Ising model on the maple-leaf lattice: how to share the energy among clusters

The infinite maple-leaf lattice consists of the integer points (x, y) with x + 3y not divisible by 7, with metric R² = x² + xy + y². Each site has a spin σ = ±1, and H = Σ J σᵢσⱼ − Σ h σᵢ, counting each pair once, with couplings labelled by symmetry class.

class | R² | example | pairs per site
1 | 1 | (1,0) to (2,0) | 1
1′ | 1 | (1,0) to (0,1) | 1
1″ | 1 | (0,1) to (1,1) | 1/2
2″ | 3 | (1,0) to (0,2) | 1/2

Bound the ground-state energy per site, E₀, for (J₁, J₁′, J₁″, J₂″, h) = (4, 4, −3, 1, 6), (4, 3, −2, 1, 1) and (4, 1, 2, 1, 1).

With spatial averages M = ⟨σ⟩ and C = ⟨σᵢσⱼ⟩, the energy per site is E = J₁C₁ + J₁′C₁′ + (1/2)J₁″C₁″ + (1/2)J₂″C₂″ − hM. If a cluster's energy ε averages to E over its symmetry images, then E₀ ≥ min ε. Equal shares divide each coefficient by the number of such terms in the cluster. Optimized shares, from a linear program, move weight between terms that are congruent under the lattice's symmetries. Consistent marginals also allow differences of congruent products that are not in H, which average to zero too. Every bound is checked exactly on all states. The clusters need not be nested, and a site's letter also stands for its value.

sites | cluster | terms in M, C₁, C₁′, C₁″, C₂″ | states up to symmetry
4 | a (1,0), b (0,1), c (1,1), d (0,2) | 4, 2, 2, 1, 1 | 10
6 | a (1,0), b (2,0), c (0,1), d (1,1), e (−1,2), f (0,2) | 6, 6, 2, 1, 1 | 36
9 | a (1,−1), b (2,−1), c (1,0), d (2,0), e (3,0), f (0,1), g (1,1), k (2,1), l (0,2) | 9, 6, 6, 3, 3 | 176
10 | a (2,−1), b (1,0), c (2,0), d (3,0), e (4,0), f (0,1), g (1,1), k (2,1), l (3,1), m (2,2) | 10, 6, 6, 5, 1 | 528

The 6-site cluster can be checked by hand. The table below lists its states up to symmetry, with their sums of the terms in M, C₁, C₁′, C₁″, C₂″, and their energies.
For (4, 4, −3, 1, 6), equal shares for (M, C₁, C₁′, C₁″, C₂″) are (−1, 2/3, 2, −3/2, 1/2), which gives ε₁ ≥ −25/3. Adding −(1/2)(a + f) + (1/2)(b + e) + (1/2)(ab + ef) − (1/2)(ad + cf), which averages to 0, gives ε₁′ ≥ −19/3.
For (4, 3, −2, 1, 1), equal shares are (−1/6, 2/3, 3/2, −1, 1/2), which gives ε₂ ≥ −31/6. Adding −(1/12)(a + f) + (1/6)(b + e) − (1/12)(c + d) + (1/12)(ab + ef) − (1/6)(ad + cf) + (1/12)(bd + ce), which averages to 0, gives ε₂′ ≥ −9/2.
For (4, 1, 2, 1, 1), equal shares are (−1/6, 2/3, 1/2, 1, 1/2), which gives ε₃ ≥ −23/6. Adding −(1/6)(a + f) + (1/6)(b + e) − (1/6)(ab + ef) + (1/3)(ad + cf) − (1/6)(bd + ce), which averages to 0, gives ε₃′ ≥ −5/2.

abcdef | sums of its terms | 6ε₁ | 3ε₁′ | 6ε₂ | 2ε₂′ | 6ε₃ | 6ε₃′
++++++ | 6, 6, 2, 1, 1 | 6 | 3 | 33 | 11 | 33 | 33
+++++− | 4, 2, 0, 1, −1 | −28 | −11 | −5 | −1 | 7 | 7
++++−+ | 4, 2, 2, 1, 1 | 2 | −5 | 19 | 5 | 19 | 21
++++−− | 2, 2, 0, 1, −1 | −16 | −5 | −3 | −1 | 9 | 7
+++−++ | 4, 2, 0, −1, 1 | −4 | 1 | 13 | 5 | 1 | −1
+++−+− | 2, −2, 2, −1, −1 | 10 | 11 | 11 | 5 | −13 | −15
+++−−+ | 2, −2, 0, −1, 1 | −8 | −7 | −1 | −1 | −13 | −13
+++−−− | 0, −2, 2, −1, −1 | 22 | 17 | 13 | 5 | −11 | −15
++−++− | 2, 2, −2, −1, −1 | −22 | −11 | −9 | −3 | −9 | −3
++−+−+ | 2, 2, 0, −1, 1 | 8 | 1 | 15 | 5 | 3 | −1
++−+−− | 0, 6, −2, −1, −1 | 6 | 3 | 9 | 3 | 9 | 9
++−−++ | 2, −2, −2, 1, 1 | −50 | −19 | −31 | −9 | −7 | −11
++−−+− | 0, −2, 0, 1, −1 | −20 | −7 | −17 | −5 | −5 | −1
++−−−+ | 0, −2, −2, 1, 1 | −38 | −19 | −29 | −9 | −5 | −11
++−−−− | −2, 2, 0, 1, −1 | 8 | 7 | 1 | 1 | 13 | 11
+−+++− | 2, −2, 0, 1, −1 | −32 | −19 | −19 | −7 | −7 | −5
+−++−+ | 2, −2, 2, 1, 1 | −2 | −13 | 5 | −1 | 5 | 9
+−++−− | 0, −2, 0, 1, −1 | −20 | −13 | −17 | −7 | −5 | −5
+−+−+− | 0, −2, 2, −1, −1 | 22 | 11 | 13 | 5 | −11 | −15
+−+−−+ | 0, −2, 0, −1, 1 | 4 | −7 | 1 | −1 | −11 | −13
+−+−−− | −2, −2, 2, −1, −1 | 34 | 17 | 15 | 5 | −9 | −15
+−−++− | 0, −2, −2, −1, −1 | −26 | −19 | −23 | −9 | −23 | −15
+−−+−− | −2, 2, −2, −1, −1 | 2 | −5 | −5 | −3 | −5 | −3
+−−−+− | −2, −2, 0, 1, −1 | −8 | −7 | −15 | −5 | −3 | −1
+−−−−+ | −2, −2, −2, 1, 1 | −26 | −19 | −27 | −9 | −3 | −11
+−−−−− | −4, 2, 0, 1, −1 | 20 | 7 | 3 | 1 | 15 | 11
−++++− | 2, −2, −2, 1, 1 | −50 | −19 | −31 | −9 | −7 | −7
−+++−− | 0, −2, −2, 1, 1 | −38 | −13 | −29 | −9 | −5 | −7
−++−+− | 0, −2, 0, −1, 1 | 4 | 5 | 1 | 1 | −11 | −5
−++−−− | −2, −2, 0, −1, 1 | 16 | 11 | 3 | 1 | −9 | −5
−+−+−− | −2, 2, 0, −1, 1 | 32 | 19 | 19 | 7 | 7 | 7
−+−−+− | −2, −2, 2, 1, 1 | 22 | 11 | 9 | 3 | 9 | 21
−+−−−− | −4, 2, 2, 1, 1 | 50 | 25 | 27 | 9 | 27 | 33
−−++−− | −2, −2, −2, 1, 1 | −26 | −7 | −27 | −9 | −3 | −7
−−+−−− | −4, 2, 0, −1, 1 | 44 | 25 | 21 | 7 | 9 | 7
−−−−−− | −6, 6, 2, 1, 1 | 78 | 39 | 45 | 15 | 45 | 45

For (4, 4, −3, 1, 6), take σ = −1 only where x − 4y ≡ 1, 3, 4, 6, 12, 16 mod 21 (18-site cell). Its moments (M, C₁, C₁′, C₁″, C₂″) are (1/3, −1/3, −1/3, 1, −1/3), so E₀ ≤ −19/3. The table gives a lowest state of each cluster under equal shares, and its lower bounds. Gaps, in brackets, are relative to the ordering energy (a uniformly random configuration’s energy minus this one’s), 19/3. Consistent marginals gain nothing over optimized shares on these clusters. An entry “same” repeats the bound to its left.

sites | lowest state | equal | optimized
4 | +−−+ | −9 (42%) | same
6 | ++−−++ | −25/3 (32%) | −19/3
9 | +−−+−+++− | −22/3 (16%) | −19/3
10 | ++−++++−++ | −109/15 (15%) | −19/3

So E₀ = −19/3. On 6 sites equal shares pick ++−−++, which, averaged over the cluster's symmetries, gives ⟨ad⟩ = −1 but ⟨ab⟩ = 1, although these are congruent.

For (4, 3, −2, 1, 1), take σ = −1 only where 2x − y ≡ 1, 2, 5, 6, 10, 11 mod 14 (12-site cell). Its moments are (0, −1/3, −1, 1/3, 1/3), so E₀ ≤ −9/2. Gaps, in brackets, are relative to the ordering energy, 9/2. Consistent marginals gain nothing over optimized shares on these clusters.

sites | lowest state | equal | optimized
4 | +−−+ | −15/2 (67%) | same
6 | ++−−++ | −31/6 (15%) | −9/2
9 | +−−+−+++− | −101/18 (25%) | −9/2
10 | ++−++−−+−− | −163/30 (21%) | −9/2

So E₀ = −9/2.

For (4, 1, 2, 1, 1), take σ = −1 only where 2x − y ≡ 2, 4, 6 mod 7 (6-site cell). Its moments are (0, −1/3, 1/3, −1, −1), so E₀ ≤ −5/2. Gaps, in brackets, are relative to the ordering energy, 5/2. Consistent marginals gain nothing over optimized shares on these clusters.

sites | lowest state | equal | optimized
4 | ++−− | −9/2 (80%) | same
6 | +−−++− | −23/6 (53%) | −5/2
9 | +−++++−−− | −59/18 (31%) | −5/2
10 | ++−+++−+−+ | −83/30 (11%) | −5/2

So E₀ = −5/2.

The linear programs for the two largest clusters took 0.08 s on 9 sites and 0.2 s on 10 sites.